Contact wells on a network of wires

(a) A network has the vertices A, B, C, wires of lengths AB = 2, AC = 1 and BC = 1, and one infinite lead at A and two infinite leads at C. A continuous ψ on it has the energy ∫ψ′² − Σgᵢψ(i)², with g = (3/2, 1, 1) at the vertices. Enclose the lowest energy E₀.
(b) As in (a), with g = (3/2, 1, 3/2).
(c) As in (a), with g = (3/2, 1, 3).

Bounds are rounded outwards (lower ones down, upper ones up). Gaps and percentages come from the rounded numbers as printed.

(a) At fixed values v on the wells, the least ∫(ψ′² + κ²ψ²) is κv·Mv. A stretch of length L adds coth κL to M's diagonal at both ends and −1/sinh κL between them, and a half-line adds 1. So E₀ ≥ −κ² exactly when κM − diag g ≥ 0, and as no off-diagonal entry is positive it is enough that κ(Mv)ᵢ ≥ gᵢvᵢ for one positive v. Rational e^κ makes M rational.

κ = ln(5/2) gives (coth, 1/sinh) = (29/21, 20/21) for L = 1 and (641/609, 200/609) for L = 2. With v = (1, 1, 1),
  (437/203) ln(5/2) ≥ 3/2, as (Mv)₁ = 697/203 − 200/609 − 20/21 = 437/203
  (234/203) ln(5/2) ≥ 1, as (Mv)₂ = −200/609 + 494/203 − 20/21 = 234/203
  (20/7) ln(5/2) ≥ 1, as (Mv)₃ = −20/21 − 20/21 + 100/21 = 20/7
so E₀ ≥ −ln²(5/2) > −0.840.

κ = ln 2 gives (coth, 1/sinh) = (5/3, 4/3) for L = 1 and (17/15, 8/15) for L = 2. With v = (12, 14, 9),
  (392/15) ln 2 ≥ 18, as (Mv)₁ = 228/5 − 112/15 − 12 = 392/15
  (104/5) ln 2 ≥ 14, as (Mv)₂ = −32/5 + 196/5 − 12 = 104/5
  (40/3) ln 2 ≥ 9, as (Mv)₃ = −16 − 56/3 + 48 = 40/3
so E₀ ≥ −ln²2 > −0.481.

κ = ln(9/5) gives (coth, 1/sinh) = (53/28, 45/28) for L = 1 and (3593/2968, 2025/2968) for L = 2. Then v = (1, 1, 1) has Mv = (673/371, 302/371, 18/7), and κv·Mv = (673/371 + 302/371 + 18/7) ln(9/5) < 3/2 + 1 + 1 = Σgv². So E₀ ≤ −ln²(9/5) < −0.345.

So −0.481 ≤ E₀ ≤ −0.345, a gap of 29% of |E₀|. Numerically (uncertified) E₀ ≈ −0.4672. On the same scale the lower bounds −0.840 and −0.481 miss it by 80% and 3.0%, and the upper by 26%.

(b) κ = ln(11/5) gives (coth, 1/sinh) = (73/48, 55/48) for L = 1 and (7633/7008, 3025/7008) for L = 2. With v = (4, 4, 3),
  (32503/3504) ln(11/5) ≥ 6, as (Mv)₁ = 8433/584 − 3025/1752 − 55/16 = 32503/3504
  (18487/3504) ln(11/5) ≥ 4, as (Mv)₂ = −3025/1752 + 6097/584 − 55/16 = 18487/3504
  (143/24) ln(11/5) ≥ 9/2, as (Mv)₃ = −55/12 − 55/12 + 121/8 = 143/24
so E₀ ≥ −ln²(11/5) > −0.622.

κ = ln 2 gives (coth, 1/sinh) = (5/3, 4/3) for L = 1 and (17/15, 8/15) for L = 2. Then v = (1, 1, 1) has Mv = (29/15, 14/15, 8/3), and κv·Mv = (29/15 + 14/15 + 8/3) ln 2 < 3/2 + 1 + 3/2 = Σgv². So E₀ ≤ −ln²2 < −0.480.

So −0.622 ≤ E₀ ≤ −0.480, a gap of 27% of |E₀|. Numerically (uncertified) E₀ ≈ −0.5315. On the same scale the lower bound misses it by 17%, and the upper by 9.7%.

(c) κ = ln(8/3) gives (coth, 1/sinh) = (73/55, 48/55) for L = 1 and (4177/4015, 1152/4015) for L = 2. With v = (2, 3, 3),
  (13074/4015) ln(8/3) ≥ 3, as (Mv)₁ = 27042/4015 − 3456/4015 − 144/55 = 13074/4015
  (15702/4015) ln(8/3) ≥ 3, as (Mv)₂ = −2304/4015 + 28518/4015 − 144/55 = 15702/4015
  (48/5) ln(8/3) ≥ 9, as (Mv)₃ = −96/55 − 144/55 + 768/55 = 48/5
so E₀ ≥ −ln²(8/3) > −0.9621.

κ = ln(5/2) gives (coth, 1/sinh) = (29/21, 20/21) for L = 1 and (641/609, 200/609) for L = 2. Then v = (4, 5, 6) has Mv = (3884/609, 3130/609, 20), and κv·Mv = (15536/609 + 15650/609 + 120) ln(5/2) < 24 + 25 + 108 = Σgv². So E₀ ≤ −ln²(5/2) < −0.8395.

So −0.9621 ≤ E₀ ≤ −0.8395, a gap of 15% of |E₀|. Numerically (uncertified) E₀ ≈ −0.84135. On the same scale the lower bound misses it by 14%, and the upper by 0.22%.